Lehmann's bounds on three ³B₂ levels of He₄⁶⁺ (cis chain, R = 1.25 bohr)

Two electrons move in the continuum around fixed nuclei: He(1), He(2), He(3) and He(4) form a chain with bonds R, bond angles of 120° and a dihedral angle of 0°, where R = 1.25. In atomic units Ĥ = h₁ + h₂ + 1/r₁₂, with h = −∇²/2 − 2/r_He(1) − 2/r_He(2) − 2/r_He(3) − 2/r_He(4). Energies omit the nuclear repulsion, 3·4/1.25 + 2·4/2.165 + 4/2.5 ≈ 14.895. The point group is C2v, with He(1) at (0, −1.25, 0.54), He(2) at (0, −0.63, −0.54), He(3) at (0, 0.63, −0.54) and He(4) at (0, 1.25, 0.54). In the sector ³B₂ (transforming like y), the levels are E₀ ≤ E₁ ≤ …, with each multiplet counted once. Enclose the lowest few together.

Energy bounds are rounded outwards (lower ones and ρ down, upper ones up), and certified gaps are rounded up. Heights above E₀ and their percentages come from the printed bounds.

The states of h below −1.89 are counted by the eigenvalues above 1 of its Birman–Schwinger kernel. Expanding that in 1540 Sturmians, with a bound on the rest, shows that eigenvalue number 21 is at most 0.967, so there are only 20: 8×a₁ + 6×b₂ + 4×b₁ + 2×a₂. Gaussian orbitals |i⟩ approximate those, and 4×a₁ + a₂ + b₁ + 2×b₂ more allow for correlation. Bounds on their residuals prove h ≥ Σ eᵢ|i⟩⟨i| − 1.89(1 − P), where P projects on all 28. These are the main ones used below, with their radius about the centre of charge, their mean inverse distance from each kind of centre (which shows where they sit) and their e:

orbital | √⟨r²⟩ | ⟨1/r_He(1)⟩ | ⟨1/r_He(2)⟩ | e
1a₁ | 1.00 | 0.74 | 1.42 | −6.603
1b₂ | 1.26 | 0.99 | 1.13 | −5.738
2a₁ | 1.41 | 1.13 | 0.84 | −4.991
2b₂ | 1.44 | 1.00 | 1.10 | −4.364
3a₁ | 1.5 | 0.73 | 0.75 | −3.640
3b₂ | 2.3 | 0.53 | 0.60 | −2.728
4b₂ | 2.4 | 0.58 | 0.48 | −2.240

Without repulsion a configuration has its bare energy, the sum of its e. A state with an electron outside P is only known to lie above −6.603 − 1.89 = −8.493, a ceiling on every bound from these orbitals. Bazley's projection restores part of the repulsion: by Cauchy–Schwarz, 1/r₁₂ is at least the operator that is (Q r₁₂ Q)⁻¹ on a set Q of configurations and 0 elsewhere, so that replacement lowers every level.

Alone in Q, a configuration is lifted by 1/⟨r₁₂⟩, which is less than its true ⟨1/r₁₂⟩, while the others stay at their bare energies. The lowest few are:

sector | configuration | bare | ⟨r₁₂⟩ | bare + 1/⟨r₁₂⟩ | ⟨1/r₁₂⟩
³B₂ | 1a₁ 1b₂ | −6.603 − 5.738 = −12.341 | 1.796 | −11.78 | 0.631
³B₂ | 1a₁ 2b₂ | −6.603 − 4.364 = −10.967 | 1.655 | −10.36 | 0.698
³B₂ | 1b₂ 2a₁ | −5.738 − 4.991 = −10.729 | 1.932 | −10.21 | 0.613
³B₂ | 1b₂ 3a₁ | −5.738 − 3.640 = −9.378 | 1.922 | −8.86 | 0.643
³B₂ | 2a₁ 2b₂ | −4.991 − 4.364 = −9.355 | 2.263 | −8.91 | 0.510
³B₂ | 1a₁ 3b₂ | −6.603 − 2.728 = −9.331 | 2.281 | −8.89 | 0.525
³B₂ | 1a₁ 4b₂ | −6.603 − 2.240 = −8.843 | 2.590 | −8.46 | 0.460

That projection supplies a ρ ≤ Eₙ. Take the lowest n Ritz functions ψ of K correlated Gaussians, with upper bounds λ and residuals r = (Ĥ − λ)ψ. If their matrix of (Ĥ − x)(Ĥ − ρ) has k negative eigenvalues, then at least k levels lie between x and ρ, so Eₙ₋ₖ > x. That is Lehmann's bound. Even with half its kinetic energy, h is certified to stay above −9.2. So with T the electrons' kinetic energy and any s > 0, Ĥ + c ≥ (T + s)/2 for c = 18.4 + s/2. Dividing the product by Ĥ + c gives a weighted bound, in which (ρ + c)μ takes the place of ‖r‖² when x is near λ, for a certified μ ≥ 2⟨r|(T + s)⁻¹|r⟩. For comparison, "one by one" estimates the gap from applying that to single functions from the top down, each taking as its ρ the better of the result for the level above and Bazley's bound on it.

³B₂ has 12·8 (a₁⊗b₂) + 5·3 (b₁⊗a₂) = 111 configurations. With Q made from the lowest orbitals:

orbitals | size of Q | E₀ ≥ | E₁ ≥ | E₂ ≥ | E₃ ≥
2 | 1 | −11.785 | −10.967 | −10.729 | −9.378
3 | 2 | −11.775 | −10.967 | −10.194 | −9.378
4 | 4 | −11.768 | −10.363 | −10.166 | −9.378
6 | 6 | −11.756 | −10.359 | −10.164 | −9.331
9 | 11 | −11.754 | −10.355 | −10.156 | −9.331
13 | 23 | −11.749 | −10.349 | −10.147 | −8.905
20 | 56 | −11.746 | −10.338 | −10.143 | −8.895
24 | 78 | −11.742 | −10.338 | −10.136 | −8.880
28 | 111 | −11.737 | −10.322 | −10.129 | −8.874

Take n = 3, ρ = −8.874, s = 5 and c = 20.9. In brackets is each Ritz value's gap to its weighted lower bound, with both rounded outwards:

K | λ₀ | λ₁ | λ₂ | seconds
6 | −11.469 (2.486) | −10.067 (2.660) | −9.750 (2.446) | 0.5
12 | −11.661 (0.477) | −10.216 (1.286) | −9.998 (1.114) | 0.9
24 | −11.704 (0.143) | −10.268 (0.338) | −10.070 (0.442) | 1.8
48 | −11.717 (0.043) | −10.287 (0.089) | −10.094 (0.115) | 4.5
96 | −11.7217 (0.0060) | −10.291 (0.017) | −10.099 (0.021) | 15
192 | −11.72222 (0.00081) | −10.2926 (0.0024) | −10.1001 (0.0030) | 58

At K = 192, the certified gaps compare with the estimates from the matrix's diagonal alone:

level | ‖r‖²/(ρ − λ) | unweighted gap | μ(ρ + c)/(ρ − λ) | weighted gap | one by one
E₀ | 0.645/2.84822 ≈ 0.23 | 0.23 | 0.000188·12.026/2.84822 ≈ 0.00079 | 0.00081 | 0.0014
E₁ | 0.733/1.4186 ≈ 0.52 | 0.52 | 0.000280·12.026/1.4186 ≈ 0.0024 | 0.0024 | 0.016
E₂ | 0.684/1.2261 ≈ 0.56 | 0.56 | 0.000296·12.026/1.2261 ≈ 0.0029 | 0.0030 | 0.0029

level | leading configurations (uncertified) | best enclosure | height above E₀
E₀ | 1a₁ 1b₂ 99% | [−11.72303, −11.72222] | —
E₁ | 1a₁ 2b₂ 89%, 1b₂ 2a₁ 9% | [−10.2950, −10.2926] | [1.42722, 1.43043] (±0.11%)
E₂ | 1b₂ 2a₁ 89%, 1a₁ 2b₂ 9% | [−10.1031, −10.1001] | [1.61912, 1.62293] (±0.12%)